Local energies of the XYZ chain in a field

Each site n ∈ ℤ has a spin ½, with Pauli matrices Xₙ, Yₙ, Zₙ, and

H = Σₙ [ZₙZₙ₊₁ + 0.5 YₙYₙ₊₁ − 2 XₙXₙ₊₁ − 0.25 Xₙ].

Bound the ground-state energy per site, e, by Barta's inequality with Jastrow functions.

Bounds are rounded outwards (lower ones down, upper ones and ⟨H⟩ up). Gaps come from the printed bounds.

No off-diagonal element in the z basis is positive. The ground state is then nonnegative, so for any ψ > 0, e is an average of the local energy Hψ/ψ per site over configurations, and at least its minimum.

For ψ = 1 the local energy is −1.75 on the repeated pattern ↑, −2.75 on ↑↓, −29/12 on ↑↑↓ and −2.25 on ↑↑↑↓, and a search of all patterns finds nothing lower than −2.75.

For ψ = Πₙ u^((1/2) ZₙZₙ₊₁), lowering Zₙ and lowering Zₙ₊₁ multiplies ψ by u^(−Zₙ₋₁ − Zₙ₊₂); lowering Zₙ and raising Zₙ₊₁, by u^(−Zₙ₋₁ + Zₙ₊₂); lowering Zₙ, by u^(−Zₙ₋₁ − Zₙ₊₁) (with the values before the move).

pattern | local energy | at u = 9/10
↑ | 1 − 2.75u⁻² | −2.3951
↑↓ | −1 − 1.75u² | −2.4175
↑↑↓ | −1.5 − (11/12)u² | −2.2425
↑↑↑↓ | −2.125 − 0.0625(u⁻² + u²) | −2.2528

Each piece of the local energy depends on at most four consecutive spins, so a configuration is a path through overlapping words, and the lowest is a cycle. The table shows a few, including the lowest from a search of them all, the pattern ↑↓, so e ≥ −2.4175.

A matrix-product state of bond dimension 16 gives e ≤ −2.27943. Each row below optimizes one factor for every product of z components of its type and of even degree. The factors printed above were simplified, so a row of the same type can do better. A gap is the distance to −2.27943 as a fraction of |e| ≈ 2.27943.

products | factors | e ≥ | gap | some lowest patterns | ⟨H⟩ in ψ | time
pairs, distance ≤ 1 | 1 | −2.411 | 5.8% | ↑, ↑↓ | −2.2783 | 0.01 s
pairs, distance ≤ 2 | 2 | −2.308 | 1.3% | ↑, ↑↓, ↑↑↓↓ | −2.27932 | 0.01 s
pairs, distance ≤ 3 | 3 | −2.308 | 1.3% | ↑, ↑↓, ↑↑↓↓ | −2.27930 | 0.01 s
pairs, distance ≤ 4 | 4 | −2.294 | 0.64% | ↑, ↑↓, ↑↑↓↓ | −2.27935 | 0.02 s
pairs, distance ≤ 5 | 5 | −2.294 | 0.64% | ↑, ↑↓, ↑↑↓↓ | −2.27935 | 0.05 s
pairs, distance ≤ 6 | 6 | −2.293 | 0.60% | ↑↓, ↑↑↓↓, ↑↑↑↑↓↓↑↓↑↓↓ | not computed | 0.2 s
degree ≤ 4, distance ≤ 5 | 15 | −2.2816 | 0.095% | ↑↓, ↑↑↓↓, ↑↑↑↓↓ | −2.27942 | 0.2 s
degree ≤ 4, distance ≤ 6 | 26 | −2.28081 | 0.061% | ↑↓, ↑↑↓↓, ↑↑↑↓↓↓ | not computed | 1 s

So local energies and that state give −2.28081 ≤ e ≤ −2.27943. The lower bound comes from the optimized factors of the row “degree ≤ 4, distance ≤ 6”, by a separate certificate that is not printed. For comparison, locally translation-invariant density matrices on six spins give e ≥ −2.27958 (0.1 s), a gap of 0.00015, which is 9.2 times narrower than the 0.00138 of local energies. Altogether, with those density matrices, −2.27958 ≤ e ≤ −2.27943.